Frustrated array of π junctions on the body-centred tetragonal lattice: moment bootstrap

On the infinite body-centred tetragonal lattice (square layers, each site above the centre of a square), each site has a phase θ and an integer charge n = −i∂/∂θ. A site has 4 in-plane bonds and 8 interlayer bonds. With θ_ij = θ_i − θ_j,
H = ½ Σ n_i² + 0.1 Σ_in-plane cos θ_ij + 0.2 Σ_interlayer cos θ_ij.
Bound the ground-state energy per site, e.

Bounds and proved ranges are rounded outwards (lower ends down, upper ends up). Gaps come from the rounded bounds.

A first lower bound is an uncertainty relation. Let C + iS = −0.1 Σ_in-plane exp i(θ − θ_j) − 0.2 Σ_interlayer exp i(θ − θ_j) around a site, so that C² + S² ≤ 4. For A = n − i(0.4)S, A†A ≥ 0 reads n² ≥ 0.4C − 0.16S². A site's energy is at least ½n² − ½C ≥ 0.08C² − 0.3C − 0.32, so e ≥ −0.60125.

Trial states give the upper bounds −0.123 from a mean-field product with |⟨exp iθ⟩| = 0.72; −0.127 from a product of clusters of 4 sites.

The bootstrap works with the moments of a large periodic lattice's ground state, which stays a ground state when averaged over the space group, complex conjugation, the global phase and (θ, n) → (−θ, −n). Let 1 be a neighbour of site 0 across an in-plane bond and 2 be a neighbour across an interlayer bond, with a prime for another such neighbour, and average over the choices. Products are Weyl-ordered. Then
e = ½⟨n²⟩ + 0.2⟨cos(θ₀ − θ₁)⟩ + 0.8⟨cos(θ₀ − θ₂)⟩.
Minimizing this under constraints that the ground state obeys gives a lower bound. For any operators O, the matrix ⟨O†O′⟩ is positive (positivity), and ⟨[H, O]⟩ = 0 (stationarity). As no O can lower the energy, the matrix G(O, O′) = ½⟨O†[H, O′] + O′†[H, O]⟩ is positive too (stability). For example,
⟨[H, n₀ exp i(θ₀ − θ₁)]⟩ = 0.05 + 0.15⟨cos(θ₁ − θ₁′)⟩ + 0.8⟨cos(θ₁ − θ₂)⟩ − ⟨n₀n₁ cos(θ₀ − θ₁)⟩ + ⟨n₀² cos(θ₀ − θ₁)⟩ − 0.05⟨cos(2θ₀ − 2θ₁)⟩ − 0.15⟨cos(2θ₀ − θ₁ − θ₁′)⟩ − 0.8⟨cos(2θ₀ − θ₁ − θ₂)⟩ = 0
⟨[H, n₀ exp i(θ₀ − θ₂)]⟩ = 0.1 + 0.2⟨cos(θ₁ − θ₂)⟩ + 0.7⟨cos(θ₂ − θ₂′)⟩ − ⟨n₀n₂ cos(θ₀ − θ₂)⟩ + ⟨n₀² cos(θ₀ − θ₂)⟩ − 0.1⟨cos(2θ₀ − 2θ₂)⟩ − 0.2⟨cos(2θ₀ − θ₁ − θ₂)⟩ − 0.7⟨cos(2θ₀ − θ₂ − θ₂′)⟩ = 0
G(n, n) = −0.2⟨cos(θ₀ − θ₁)⟩ − 0.8⟨cos(θ₀ − θ₂)⟩
G(exp(iθ), exp(iθ)) = 1/2
G(n exp(iθ), n exp(iθ)) = 1/8 + (3/2)⟨n²⟩ − 0.2⟨cos(θ₀ − θ₁)⟩ − 0.8⟨cos(θ₀ − θ₂)⟩
G(exp(iθ), n exp(iθ)) = 1/4 + ⟨n²⟩

The first rung is positivity for the operators 1, n₀, and n_j and exp ±iθ_0j for the 12 neighbours j of site 0. Later rungs add stationarity and stability, which grow with the moments in use, and these groups of operators (not counting any that the first rung has):
phases (13 operators): exp iθ within one step
doubles (24 operators): exp 2iθ_ij on bonds at site 0
kicks (74 operators): exp iθ_i times 1, n_i, n_j or exp iθ_ij on the same bonds
currents (48 operators): n_i exp ±iθ_ij there
Each dual certificate is checked in interval arithmetic. Its residual is controlled by a priori bounds from ⟨n²⟩ ≤ 2.1, which holds because e is at most the energy of n = 0.

Each row keeps the earlier constraints. Where there was a choice, the first column shows the gap that each candidate would leave, and the best was taken. Gaps to −0.127 are relative to the best trial state's gain over the state n = 0, which is 0.127.
gap if added | added | moments | largest matrix | e ≥ | gap | seconds (other candidates excluded)
– | first rung | 28 | 38 | −0.234 | 84% | 0.03
phases 84%, doubles 64%, kicks 39%, currents 40%, stationarity 84%, stability 84% | kicks | 101 | 74 | −0.177 | 39% | 0.09
phases 39%, doubles 39%, currents 39%, stationarity 38%, stability 39% | stationarity | 101 | 74 | −0.175 | 38% | 0.09
phases 38%, doubles 38%, currents 37%, stability 37% | currents | 134 | 86 | −0.174 | 37% | 0.2
phases 37%, doubles 35%, stability 32% | stability | 688 | 86 | −0.168 | 32% | 3
phases 32%, doubles 32% | doubles | 949 | 110 | −0.168 | 32% | 9
– | phases | 949 | 110 | −0.168 | 32% | 8
The last rung has 89 stationarity equations. Its gap is 35% without stability, 35% without currents, 35% without stationarity and still 32% without any one of doubles, kicks or phases.

Some optimal moments of the first and last rungs follow. They are uncertified, and quantities at an optimum use their unrounded values. Extremizing a moment on the last rung, with the energy held below the best trial state's, proves a range for it. A dash marks a first-rung moment that isn't in e, or a range that wasn't calculated.
moment | first rung | last rung | proved range
⟨n²⟩ | 0.23 | 0.33 | 0.17 to 0.50
⟨cos(θ₀ − θ₁)⟩ | 0.42 | 0.45 | 0.04 to 0.60
⟨cos(θ₀ − θ₂)⟩ | −0.54 | −0.53 | −0.62 to −0.29
⟨n₀n₁⟩ | – | 0.006 | –
⟨cos(2θ₀ − 2θ₁)⟩ | – | 0.056 | –
At the last optimum, G(exp(iθ), n exp(iθ))² ≤ G(exp(iθ), exp(iθ)) G(n exp(iθ), n exp(iθ)) reads 0.580² ≤ 0.500 × 0.951. In all, −0.168 ≤ e ≤ −0.127. Fitted to the last rung's moments, the operator A ≈ n₀ + 0.02i Σ_in-plane sin θ_0j + 0.17i Σ_interlayer sin θ_0j + 0.005i Σ_in-plane sin 2θ_0j + 0.012i Σ_interlayer sin 2θ_0j has ⟨A†A⟩ = 0.00041 before rounding, against 0.33 for its first term alone, so its square is a nearly tight constraint.

With kicks, stationarity, currents, stability and doubles added, at other Josephson couplings:
factor | e ≥ | trial state's e | ⟨n²⟩
1/4 | −0.0066 | −0.0013 | 0.007 to 0.054
1/2 | −0.037 | −0.008 | 0.02 to 0.27
2 | −0.540 | −0.497 | 0.47 to 0.71
4 | −1.429 | −1.374 | 0.82 to 1.01